Frustrating spins 1 and 5/2 on a polyhedron of 8 triangles and 1 quadrilateral

Sites 1, 7 have spin s = 5/2; sites 2…6 have spin s = 1. H = Σ J Sᵢ·Sⱼ over 14 bonds:
J = 2 on 1–2, 5–7
J = 1 on 2–3, 2–4, 2–6, 3–5, 4–5, 5–6
J = x on 1–4, 1–6, 3–4, 3–6, 4–7, 6–7
As x rises from 0, bound the first point x* at which the ground state's total spin changes.

Bounds are rounded outwards (lower ones down, upper ones up), and the intercepts and slopes of the states' lines are rounded up. Percentages come from the printed bounds.

Write H = A + xB. For x ≤ 0, Lieb–Mattis applies to the sublattices {1,3,4,6,7} and {2,5}, of spins 2×5/2 + 3×1 = 8 and 2×1 = 2, so S = 6. Let E be the lowest energy with S = 6, and F that of the other 10 sectors. Certified diagonalization (<0.1 s) gives, at x = 0:
S | multiplets | energy ≥ | slope ⟨B⟩ ≤
2 | 195 | −15.246 | 0.793
3 | 210 | −16.418 | 4.624
4 | 190 | −17.433 | 7.072
5 | 147 | −18.350 | 9.422
6 | 96 | −19.201 | 11.724
7 | 51 | −11.639 | 11.867
8 | 21 | −3.444 | 11.837
9 | 6 | 5.999 | 12.001
The 3 sectors left out have energy ≥ −14.412.

Split B into solvable pieces, with S(…) summing spins:
  S(4,6)·S(1,3,7) ≥ −2×(6 + 1) = −14
So B ≥ −14. By Weyl, F ≥ −18.35 − 14x while E's state at x = 0 gives E ≤ −19.2 + 11.724x, so x* ≥ 0.85/25.724 ≥ 0.0330.

E and F are concave, so they lie above their chords and below their states' lines ⟨A⟩ + x⟨B⟩. The spin holds while one of E's lines is under F's chords, and has changed once one of F's lines is under E's chords. A coarse scan first finds the spin changed at x = 0.5, so start there.
x = 0.5: E ≥ −13.361 with line −19.173 + 11.627x, and F ≥ −18.954 (S = 2) with line −12.363 − 13.178x.
  −19.2 + 11.724x minus F's chord is −0.85 at 0 and 5.616 at 0.5, so x* ≥ 0.5×0.85/6.466 ≥ 0.065.
  −12.363 − 13.178x minus E's chord is 6.838 at 0 and −5.591 at 0.5, so x* ≤ 0.5×6.838/12.429 ≤ 0.28.
x = 0.2: E ≥ −16.86 with line −19.197 + 11.692x, and F ≥ −16.563 (S = 5) with line −17.327 + 3.821x.
  [0, 0.2] is safe: at worst, at 0.2, −16.858 < −16.563.
  −19.197 + 11.692x minus F's chord is −0.2956 at 0.2 and 5.603 at 0.5, so x* ≥ 0.2 + 0.3×0.2956/5.8986 ≥ 0.215.
  −17.327 + 3.821x minus E's chord is 0.2972 at 0.2 and −2.0555 at 0.5, so x* ≤ 0.2 + 0.3×0.2972/2.3527 ≤ 0.238.
x = 0.25: E ≥ −16.2748 with line −19.1953 + 11.6825x, and F ≥ −16.3721 (S = 5) with line −17.325 + 3.8119x.
  −19.1953 + 11.6825x minus F's chord is −0.2958 at 0.2 and 0.097425 at 0.25, so x* ≥ 0.2 + 0.05×0.2958/0.393225 ≥ 0.2376.
  −17.325 + 3.8119x minus E's chord is 0.29738 at 0.2 and −0.097225 at 0.25, so x* ≤ 0.2 + 0.05×0.29738/0.394605 ≤ 0.2377.

So 0.2376 ≤ x* ≤ 0.2377. The width is 0.042% of the lower end, and Weyl's bound reached 14% of that end. Classical spins start to cant near 0.250. Further diagonalization finds a ground state with S = 5 at x = 0.239; S = 2 at x = 0.5, 1, 1.5, 2, 3, 5 and 10.